The electron repulsion of SiH₂F from density matrices under an energy cap

SiH₂F has the mirror plane yz, with z pointing from Si to F and the SiH₂ bisector tilted by ω from −z towards +y. It has Si–H = 1.50 Å, Si–F = 1.63 Å, ∠HSiH = 111° and ω = 57°. Ĥ is the Coulomb Hamiltonian of 9 electrons (16 more are frozen) in 8 orbitals: 2a″² 8a′² 9a′² 3a″² 10a′¹ of Hartree–Fock (ROHF) in cc-pVDZ, and the 3 virtual combinations closest to the STO-3G space. Its rounded integrals define a finite-basis problem, not the continuum one. Energies are in mEh, with totals counted from E(ROHF) = −389.538 Eh. The spin-averaged Fock levels are 2a″ −654 (89% on F), 8a′ −650 (91% on F), 9a′ −607, 3a″ −488 (64% on H), 10a′ −149 (89% on Si), 11a′ 392 (77% on Si), 12a′ 437 (58% on Si) and 4a″ 478 (63% on Si). Percentages are uncertified weights of orbitals on sets of like atoms and, below, of vectors in excitations i → a of the ROHF determinant (only the largest are listed).

ψ is the lowest of 1182 ²A′ states (in Cs), and A is the electron repulsion, Σ1/r_ij over pairs of the 9 active electrons (in Eh). Operators are projected on these states. Enclose ⟨A⟩ in ψ by semidefinite programs over the 583 elements of the spin-averaged one- and two-electron density matrices, given the electron number N, the spin S and an upper bound U on the energy. Only the mean of S² is imposed, which is weaker than working in the state of largest S_z. Bounds are rounded outwards. Widths are taken from the printed bounds; other table entries, intermediate steps and diagnostics use unrounded values.

On the ²A′ states, verified factorizations give A₋ = 11.05 ≤ A ≤ A₊ = 17.06. Every state has ⟨O†O⟩ ≥ 0 for O ~ aa (D), a†a† (Q) and a†a (G), and ⟨O†O + OO†⟩ ≥ 0 for aaa (T1) and a†aa (T2). For O ~ a†a that keep its spin and spatial symmetry, the eigenstate ψ also obeys 13 Brillouin equations ⟨[Ĥ, O]⟩ = 0 (B) and, being the lowest, stability, ⟨[O†, [Ĥ, O]]⟩ ≥ 0 (St). So ⟨A⟩ lies between the extremes of A over all density matrices that pass these tests and have ⟨Ĥ⟩ ≤ U; no gap is needed. With U = −25.06, from full CI, verified dual solutions give these intervals, whose widths are in units of 0.0579, the distance from ROHF's 13.9611 to the uncertified true 13.9032:
conditions | largest block | seconds | energy ≥ | ⟨A⟩ | width
D and occupations ≤ 2 | 21 | 0.78 | −4354 | [7.71, 15.29] | 130
DQ | 21 | 1.3 | −83 | [12.71, 14.24] | 26
DQG | 34 | 2.7 | −33.4 | [13.68, 14.07] | 6.7
DQG + B | 34 | 2.4 | −33.4 | [13.79, 13.94] | 2.6
DQG + T1 + T2 | 260 | 95 | −26.2 | [13.83, 13.97] | 2.4
DQG + T1 + T2 + B | 260 | 96 | −26.2 | [13.878, 13.917] | 0.67

B removes 62% of the DQG width. It cannot raise the energy bound, since the relaxed set is closed under orbital rotations. T1 and T2 take the distance from that bound to U from 8.34 to 1.14, for which a square-root law predicts a width of 0.39×√(1.14/8.34) ≈ 0.14; it is 0.14. Keeping occupations between 0 and 2, DQG + B gives [13.76, 13.95] without D, [13.59, 13.95] without Q and [12.83, 13.97] without G.

On states of this N and S, with the squares O†O sorted by O's spin, the DQG certificates read, with rounded multipliers, A − 13.68 ⪰ 0.0117(U − Ĥ) + squares, whose mean in ψ includes 57% from singlet G, 19% from triplet G and 11% from singlet Q; and 14.07 − A ⪰ 0.0114(U − Ĥ) + squares, whose mean in ψ includes 51% from singlet G, 20% from triplet G and 12% from singlet D. DQG's extreme one-electron density matrices (uncertified) differ most in:
element | at the minimum | in ψ | at the maximum
9a′–11a′ | −0.062 | 0.006 | 0.097
8a′–10a′ | 0.086 | 0.013 | −0.020
3a″–4a″ | 0.058 | 0.003 | −0.048
9a′–12a′ | −0.024 | 0.003 | 0.039
The minimum has |⟨[Ĥ, O]⟩| = 140 for the rotation of 9a′ into 11a′, and a violated doublet T2 condition, led by a†(12a′) a(4a″) a(3a″). The maximum has |⟨[Ĥ, O]⟩| = 160 for the rotation of 9a′ into 11a′, and a violated doublet T2 condition, led by a†(10a′) a(3a″) a(12a′).

Looser caps give these intervals, beside the extremes over genuine states under the same cap:
cap U | all ²A′ states (uncertified) | DQG | DQG + B | DQG + B + St
none | – | [11.04, 17.08] | [11.51, 16.60] | [11.65, 15.21]
0 (ROHF) | [13.58, 14.23] | [13.48, 14.26] | [13.69, 14.00] | [13.69, 14.00]
−24.5 (CISD) | [13.855, 13.951] | [13.67, 14.08] | [13.79, 13.94] | [13.79, 13.94]
−25.06 (full CI) | [13.8982, 13.9081] | [13.68, 14.07] | [13.79, 13.94] | [13.79, 13.94]

Under the ROHF cap, DQG + B gives a narrower interval than perfect knowledge of which density matrices belong to states would. With no cap, B and St leave 59% of DQG's interval, and B alone 84%. The ROHF value, 13.9611, is first excluded by DQG + B, and DQG + T1 + T2 + B proves that correlation in this space lowers ⟨A⟩ by 0.044 to 0.084 Eh.